Order of two Bloch levels at k = (0, 1/2, 1/2) in a body-centred orthorhombic lattice with space group I222

A particle in the infinite continuum has H = −∇² + V, with

V = 0.6 C₁ − 0.4 C₂ − 0.6 C₃
C₁ = cos y cos z
C₂ = cos x cos z
C₃ = sin x sin y sin 2z

The coordinates are the phases bᵢ·r of the conventional cell's reciprocal basis, so ∇² = ∂x² + 0.75∂y² + 1.25∂z², with energies in units of ħ²b₁²/2m. Reciprocal vectors G = (h, j, l) have integer entries with h + j + l even, and |G|² = h² + 0.75j² + 1.25l².

At Bloch vector k = (0, 1/2, 1/2), sector A is even under (x, y, z) → (x, −y, −z). Sector B is odd under (x, −y, −z). Bound their lowest levels, E_A and E_B, and Δ = E_B − E_A.

Bounds are rounded outwards (lower ones down, upper ones up), and each term in a sum's upper bound is rounded up. Percentages and bounds on Δ come from the printed numbers.

Term by term V ≥ −(0.6×1 + 0.4×1 + 0.6×1) = −1.6, and subdividing the cell proves V ≥ v = −1.01.

Sector A has symmetrized waves of kinetic energy 0.5, 1.5, 1.5, …, of which ten are needed.

function | kinetic energy t | mean square
f₁ = cos(y/2 + z/2) | 0.5 | 1/2
f₂ = cos x cos(y/2 − z/2) | 1.5 | 1/4
f₃ = cos(3y/2 − z/2) | 2 | 1/2
f₄ = cos(y/2 − 3z/2) | 3 | 1/2
f₅ = cos x cos(y/2 + 3z/2) | 4 | 1/4
f₆ = sin x cos(y/2 + 3z/2) | 4 | 1/4
f₇ = cos(3y/2 + 3z/2) | 4.5 | 1/2
f₈ = sin x cos(3y/2 − 3z/2) | 5.5 | 1/4
f₉ = sin x cos(y/2 − 5z/2) | 9 | 1/4
f₁₀ = sin x cos(3y/2 + 5z/2) | 10.5 | 1/4

C₁f₁ = (1/4) f₁ + (1/4) f₃ + (1/4) f₄ + (1/4) f₇
C₂f₁ = (1/2) f₂ + (1/2) f₅
C₃f₁ = −(1/4) f₆ + (1/4) f₈ + (1/4) f₉ − (1/4) f₁₀
Vf₁ = 0.15 f₁ − 0.2 f₂ + 0.15 f₃ + 0.15 f₄ − 0.2 f₅ + 0.15 f₆ + 0.15 f₇ − 0.15 f₈ − 0.15 f₉ + 0.15 f₁₀

So f₁ has energy θ = 0.5 + 0.15 = 0.65, and squared couplings (after normalization) w₂ = 0.2²/2 = 0.02, w₃ = 0.15² = 0.0225, w₄ = 0.15² = 0.0225, w₅ = 0.2²/2 = 0.02, w₆ = 0.15²/2 = 0.01125, w₇ = 0.15² = 0.0225, w₈ = 0.15²/2 = 0.01125, w₉ = 0.15²/2 = 0.01125 and w₁₀ = 0.15²/2 = 0.01125. Orthogonal to f₁, H ≥ t + v ≥ 1.5 − 1.01 = 0.49. By the Schur complement, any E below 0.49 with Σ w/(t + v − E) ≤ θ − E is a lower bound. At E = 0.38 the sum is 0.02/0.11 + 0.0225/0.61 + 0.0225/1.61 + 0.03125/2.61 + 0.0225/3.11 + 0.01125/4.11 + 0.01125/7.61 + 0.01125/9.11 ≤ 0.182 + 0.037 + 0.014 + 0.012 + 0.008 + 0.003 + 0.002 + 0.002 = 0.260, and θ − E = 0.27, so E_A ≥ 0.38. Temple's inequality gives nothing from f₁, since 0.49, the bound on the sector's second level, doesn't exceed θ. V averages 0.15 in f₂, so f₁ + u f₂ has energy (0.65 − 0.2 u + 0.825 u²)/(1 + 0.5 u²), and u = 0.2 gives E_A ≤ 0.64.

Sector B starts at t = 0.5, 1.5, 1.5, …, of which ten are needed.

function | t | mean square
g₁ = sin(y/2 + z/2) | 0.5 | 1/2
g₂ = cos x sin(y/2 − z/2) | 1.5 | 1/4
g₃ = sin(3y/2 − z/2) | 2 | 1/2
g₄ = sin(y/2 − 3z/2) | 3 | 1/2
g₅ = sin x sin(y/2 + 3z/2) | 4 | 1/4
g₆ = cos x sin(y/2 + 3z/2) | 4 | 1/4
g₇ = sin(3y/2 + 3z/2) | 4.5 | 1/2
g₈ = sin x sin(3y/2 − 3z/2) | 5.5 | 1/4
g₉ = sin x sin(y/2 − 5z/2) | 9 | 1/4
g₁₀ = sin x sin(3y/2 + 5z/2) | 10.5 | 1/4

C₁g₁ = −(1/4) g₁ + (1/4) g₃ − (1/4) g₄ + (1/4) g₇
C₂g₁ = (1/2) g₂ + (1/2) g₆
C₃g₁ = (1/4) g₅ + (1/4) g₈ − (1/4) g₉ − (1/4) g₁₀
Vg₁ = −0.15 g₁ − 0.2 g₂ + 0.15 g₃ − 0.15 g₄ − 0.15 g₅ − 0.2 g₆ + 0.15 g₇ − 0.15 g₈ + 0.15 g₉ + 0.15 g₁₀

Here θ = 0.5 − 0.15 = 0.35, and w₂ = 0.2²/2 = 0.02, w₃ = 0.15² = 0.0225, w₄ = 0.15² = 0.0225, w₅ = 0.15²/2 = 0.01125, w₆ = 0.2²/2 = 0.02, w₇ = 0.15² = 0.0225, w₈ = 0.15²/2 = 0.01125, w₉ = 0.15²/2 = 0.01125 and w₁₀ = 0.15²/2 = 0.01125. E must stay below 1.5 − 1.01 = 0.49. At E = 0.21 the sum is 0.02/0.28 + 0.0225/0.78 + 0.0225/1.78 + 0.03125/2.78 + 0.0225/3.28 + 0.01125/4.28 + 0.01125/7.78 + 0.01125/9.28 ≤ 0.072 + 0.029 + 0.013 + 0.012 + 0.007 + 0.003 + 0.002 + 0.002 = 0.140, and θ − E = 0.14, so E_B ≥ 0.21. Temple's inequality, with variance Σw = 0.1525, gives 0.35 − 0.1525/0.14 ≥ −0.74. V averages −0.15 in g₂, so g₁ + u g₂ has energy (0.35 − 0.2 u + 0.675 u²)/(1 + 0.5 u²), and u = 0.2 gives E_B ≤ 0.34.

So far −0.43 ≤ Δ ≤ −0.04, which already puts B lower. Now let P project on a sector's n functions of least kinetic energy, listed above or not. Ritz's upper bound ignores the rest. Schur's lower bound keeps the couplings to them, but lowers V to −1.01 among them. Aronszajn's lowers W = V + 1.01 ≥ 0 to WP(PWP)⁻¹PW, and also bounds the second level, which Temple's inequality needs.

sector | n | Ritz (upper) | Schur | Aronszajn | Temple | (upper − best lower)/splitting | time
A | 1 | 0.65 | 0.38 | 0.40 | no bound | 82% | 4 ms
A | 3 | 0.631 | 0.544 | 0.550 | 0.343 | 27% | 4 ms
A | 7 | 0.609 | 0.582 | 0.583 | 0.517 | 8.5% | 5 ms
A | 19 | 0.5919 | 0.5885 | 0.5886 | 0.5661 | 1.1% | 7 ms
A | 43 | 0.589000 | 0.588935 | 0.588935 | 0.588196 | 0.021% | 10 ms
A | 98 | 0.5889438 | 0.5889400 | 0.5889401 | 0.5888682 | 0.0012% | 84 ms
B | 1 | 0.35 | 0.21 | 0.22 | −0.74 | 43% | 4 ms
B | 3 | 0.331 | 0.257 | 0.264 | 0.126 | 22% | 4 ms
B | 7 | 0.305 | 0.278 | 0.280 | 0.212 | 8.2% | 5 ms
B | 19 | 0.2873 | 0.2845 | 0.2845 | 0.2648 | 0.92% | 6 ms
B | 43 | 0.284894 | 0.284833 | 0.284833 | 0.284133 | 0.020% | 10 ms
B | 98 | 0.2848406 | 0.2848370 | 0.2848370 | 0.2847693 | 0.0012% | 27 ms

Hence −0.3041068 ≤ Δ ≤ −0.3040995, and B is lower. Among all the levels at this k (uncertified), E_A is band 2 and E_B is band 1.

First-order perturbation theory gives Δ = −0.3. Second order gives 0.65 − 0.02/1 − 0.0225/1.5 − 0.0225/2.5 − 0.03125/3.5 − 0.0225/4 − 0.01125/5 − 0.01125/8.5 − 0.01125/10 ≈ 0.58675 for A, which is provably too low, by about 0.72% of |Δ|. For B it gives 0.35 − 0.02/1 − 0.0225/1.5 − 0.0225/2.5 − 0.03125/3.5 − 0.0225/4 − 0.01125/5 − 0.01125/8.5 − 0.01125/10 ≈ 0.28675, which is provably too high, by about 0.63% of |Δ|.

Against E_A ≈ 0.58894, at n = 7 the Ritz value, 0.60853, is 0.01959 too high and the Schur bound, 0.58245, is 0.00649 too low. The omitted part of the state has mean kinetic energy 4.7 and mean potential −0.04 (uncertified), where the bound assumes −1.01. Giving every omitted function the least of their kinetic energies, 4, makes the Schur bound 0.57158, which multiplies its error by 2.7. Using the floor −1.6 instead makes the Schur bound 0.57577, which multiplies its error by 2.0.